Three electrons in a box with a barrier, in one dimension

Three electrons (ħ = m = 1) move in the continuum between hard walls at x = ±3, in the potential v(x) = χ[−0.5, 0.5], where χ is 1 on its interval and 0 elsewhere. They have the softened Coulomb repulsion w(r) = 2/√(r² + 0.25). E is the lowest doublet, and E′ the lowest quartet.

Bounds, including those on w, one-electron levels and Onsager's cost, are rounded outwards (lower ones down, upper ones up). Tabulated gaps and the percentage recovered come from the printed numbers.

The lowest one-electron levels are:
orbital | free wavenumber | energy to first order in v | certified at least
1 | (1/6)π | 0.137 + 0.326 | 0.371
2 | (1/3)π | 0.548 + 0.029 | 0.573
3 | (1/2)π | 1.234 + 0.273 | 1.539
4 | (2/3)π | 2.193 + 0.098 | 2.282
5 | (5/6)π | 3.427 + 0.198 | 3.659
Dropping w gives E ≥ 2 × 0.371 + 0.573 = 1.315, and w ≥ w(6) ≥ 0.332 for each of three pairs raises that to 2.311.

Onsager: w is positive definite, so the three electrons with countercharges 0.9, 0.7 and 0.9 at −1.75, 0 and 1.75 have energy ≥ 0, self-terms included. In place of their repulsion, v gains 0.9w(|x + 1.75|) + 0.7w(|x|) + 0.9w(|x − 1.75|), at a cost of ½(3 + 0.9² + 0.7² + 0.9²)w(0) + 1.26w(1.75) + 0.81w(3.5) ≤ 12.063. The new levels give E ≥ 2 × 4.558 + 4.729 − 12.063 = 1.782, recovering 12% of w's effect (about 3.78).

A preliminary trial state gives E ≤ 5.1. Bazley's inequality w ≥ P[P(w + c)⁻¹P]⁻¹P − c holds for any projection P and shift c > 0. If P keeps the orbital products with energy under the cutoff 5.1 + 3c, all others stay at or above 5.1, and a finite matrix gives the bound. Projected singly, the pairs in the orbitals (1,1,2), even or odd under exchange, would trade means for harmonic means:
pair | number | ⟨w⟩ | 1/⟨1/(w + 0.05)⟩ − 0.05
(1,1) even | 1 | 1.748 | 1.196
(1,2) odd | 1.5 | 1.670 − 0.844 ≈ 0.826 | 0.733
(1,2) even | 0.5 | 1.670 + 0.844 ≈ 2.514 | 2.079
First order is about 1.315 + 1.748 + 1.5 × 0.826 + 0.5 × 2.514 ≈ 5.559. The cutoff 5.25 keeps 22 doublets and gives 5.057. The best trial state's main configurations in the first eight orbitals have these uncertified weights.
orbitals | energy | in that matrix's lowest state | in the best trial state
(1,1,2) | 2 × 0.371 + 0.573 = 1.315 | 0.8184 | 0.7992
(1,2,3) | 0.371 + 0.573 + 1.539 = 2.483 | 0.0758 | 0.0756
(1,1,4) | 2 × 0.371 + 2.282 = 3.024 | 0.0418 | 0.0409
(2,3,3) | 0.573 + 2 × 1.539 = 3.651 | 0.0332 | 0.0371
(1,3,4) | 0.371 + 1.539 + 2.282 = 4.192 | 0.0164 | 0.0177
(1,2,5) | 0.371 + 0.573 + 3.659 = 4.603 | 0.0097 | 0.0143
(3,3,4) | 2 × 1.539 + 2.282 = 5.360 | left out | 0.0046
all others | – | 0.0047 | 0.0106

Rayleigh–Ritz gives upper bounds, and gaps are relative to w's effect, 3.78.
c | cutoff | states | lower | upper | gap | time
0.05 | 5.25 | 22 | 5.057 | 5.136 | 2.1% | 50 ms
1 | 8.1 | 53 | 5.0842 | 5.0941 | 0.26% | 60 ms
3 | 14.1 | 132 | 5.0894 | 5.0914 | 0.053% | 80 ms
7 | 26.1 | 376 | 5.09059 | 5.09078 | 0.0050% | 0.20 s
15 | 50.1 | 1057 | 5.090704 | 5.090735 | 0.00082% | 1.2 s
At the fixed cutoff 26.1, c = 0.35 gives 5.09016, c = 3.5 gives 5.09049, c = 7 gives 5.09059 and c = 7.7 gives only the omitted states' 26.1 − 3 × 7.7 = 3. Altogether 5.090704 ≤ E ≤ 5.090735. Even without w, the enclosures of the orbital energies would leave a gap of 2.2×10⁻⁵.

The same method encloses the other state.
state | bound without w | main orbitals and weight | lower | upper | minus E
lowest quartet | 2.483 | (1,2,3), 93% | 5.522455 | 5.522480 | [0.431720, 0.431776]

Other repulsions give:
w | E | E′ − E
0.2/√(r² + 0.25) | [1.73544, 1.73548] | [1.06794, 1.06801]
0.5/√(r² + 0.25) | [2.34417, 2.34422] | [0.93067, 0.93075]
1/√(r² + 0.25) | [3.31190, 3.31197] | [0.73091, 0.73102]
3/√(r² + 0.25) | [6.69327, 6.69334] | [0.24796, 0.24807]